Consistent marginals for a spin-½ chain with XIZ and XXX terms

Each site n ∈ ℤ has a spin ½, with Pauli matrices Xₙ, Yₙ, Zₙ, and

H = Σₙ [−XₙZₙ₊₂ − 0.5 XₙXₙ₊₁Xₙ₊₂].

Bound the ground-state energy per site, e, by requiring a cluster's density matrix to look translation invariant.

Gaps and percentages come from the printed, rounded numbers, unless stated otherwise.

On sites 1…4, sharing each term equally among its copies gives

K = −(1/2) (X₁Z₃ + X₂Z₄) − (1/4) (X₁X₂X₃ + X₂X₃X₄),

whose translates add up to H. The lowest of the 16 levels of K is −1.0945. The lowest is a root of 16λ⁴ − 20λ² + 1. So e ≥ −1.0945 (bounds are verified and rounded outwards). Averaged over translations, the true state has the same reduced density matrix (marginal) on sites 1, 2, 3 and on 2, 3, 4, and minimizing ⟨K⟩ under that condition raises the bound to −1.0644. To see what matters, each row below requires one more operator to have the same mean on all its copies in the cluster. Each was picked for its gain and simplicity, from up to 13 tried at that step.

operator | copies' means in the previous optimal density matrix | e ≥ | part of the full gain so far
XₙZₙ₊₂ | 0.86, 0.96 | −1.0783 | 54%
ZₙXₙ₊₁ | 0.00, 0.00, 0.27 | −1.0644 | 100%

The multipliers of these conditions add terms that cancel between translates. Rounded, they give the certificate

K′ = −X₁Z₃ − 0.25 X₁X₂X₃ − 0.25 X₂X₃X₄ − 0.06 Z₂X₃ + 0.06 Z₃X₄.

The lowest of the 16 levels of K′ is −√2843/50 ≈ −1.0664. So e ≥ −1.0664. The last row's −1.0644 uses the multipliers before rounding, in a separate certificate.

On sites 1…5, equal shares give −0.988, and equal marginals on 1…4 and on 2…5 give −0.843.

operator | copies' means in the previous optimal density matrix | e ≥ | part of the full gain so far | lost if only this row is dropped (from unrounded values)
XₙXₙ₊₁Xₙ₊₂ | 0.85, 0.41, 0.25 | −0.934 | 37% | 16%
XₙZₙ₊₂ | 0.62, 0.85, 0.62 | −0.867 | 83% | 28%
ZₙZₙ₊₁Zₙ₊₂ | 0.00, 0.00, 0.27 | −0.864 | 86% | 6%
ZₙXₙ₊₁ | 0.04, −0.04, 0.34, 0.35 | −0.860 | 88% | 2%
XₙZₙ₊₁Zₙ₊₃ | −0.14, 0.01 | −0.859 | 89% | 1%
XₙZₙ₊₁Xₙ₊₂Xₙ₊₃ | 0.07, 0.39 | −0.858 | 90% | 0.9%

Rounded, the multipliers of these conditions give

K″ = −0.5 X₁Z₃ − 0.5 X₃Z₅ − 0.5 X₃X₄X₅.

The multiplier of ZₙZₙ₊₁Zₙ₊₂ rounds to zero. The multiplier of ZₙXₙ₊₁ rounds to zero. The multiplier of XₙZₙ₊₁Zₙ₊₃ rounds to zero. The multiplier of XₙZₙ₊₁Xₙ₊₂Xₙ₊₃ rounds to zero. The cluster also holds site 2, which this operator leaves free but the sectors count. The lowest of the 32 levels of K″ is −√3/2 ≈ −0.86603. So e ≥ −0.867. The last row's −0.858 uses the multipliers before rounding, and the full −0.843 uses all the conditions, in separate certificates.

Matrix-product states of bond dimension χ give e ≤ −0.777 (χ = 2), −0.797 (χ = 4) and −0.798 (χ = 8 to 32). The best product state found has −0.7587, so the correlation energy is about 0.0393. The table's three lower bounds impose no condition, equal means for the terms of H, and equal marginals. The gap from the third to −0.798 is given relative to the correlation energy.

cluster | states | no condition | terms of H | marginals | gap | time
1, 2, 3 | 8 | −1.119 | −1.119 | −1.119 | 817% | 0.01 s
1…4 | 16 | −1.0945 | −1.078 | −1.0644 | 678% | 0.01 s
1…5 | 32 | −0.988 | −0.867 | −0.843 | 115% | 0.3 s
1…6 | 64 | −0.927 | −0.854 | −0.818 | 51% | 0.1 s
1…7 | 128 | −0.900 | −0.834 | −0.809 | 28% | 2 s

Hence −0.809 ≤ e ≤ −0.798. The lower bound comes from the marginals on sites 1…7, by a separate certificate that is not printed. On sites 1…7, operators outside H close 69% of the gap left at −0.834.

uncertified mean | optimum on 4 spins | on 7 | trial state
XₙZₙ₊₂ | 0.932 | 0.553 | 0.505
XₙXₙ₊₁Xₙ₊₂ | 0.264 | 0.512 | 0.586
ZₙXₙ₊₁ | 0.058 | 0.295 | 0.363

The optimum has entropy 2.00 bits on sites 1…4 but 2.10 on 1, 2, 3, a drop that no translation-invariant state can have. On 1…7 the drop is 0.060 bits.

With coefficient g on O = XₙXₙ₊₁Xₙ₊₂, equal marginals within sites 1…6 and freshly optimized trial states with χ ≤ 16 give:

g | e ≥ | e ≤ | product state | gap | ⟨O⟩ at the optimum | in the trial state
−0.25 | −0.731 | −0.680 | −0.608 | 71% | 0.200 | 0.338
−0.5 | −0.818 | −0.798 | −0.7587 | 51% | 0.515 | 0.586
−0.75 | −0.9757 | −0.9665 | −0.9451 | 43% | 0.722 | 0.748
−1 | −1.1711 | −1.1662 | −1.1543 | 41% | 0.830 | 0.841
−1.5 | −1.6133 | −1.6116 | −1.6072 | 39% | 0.923 | 0.926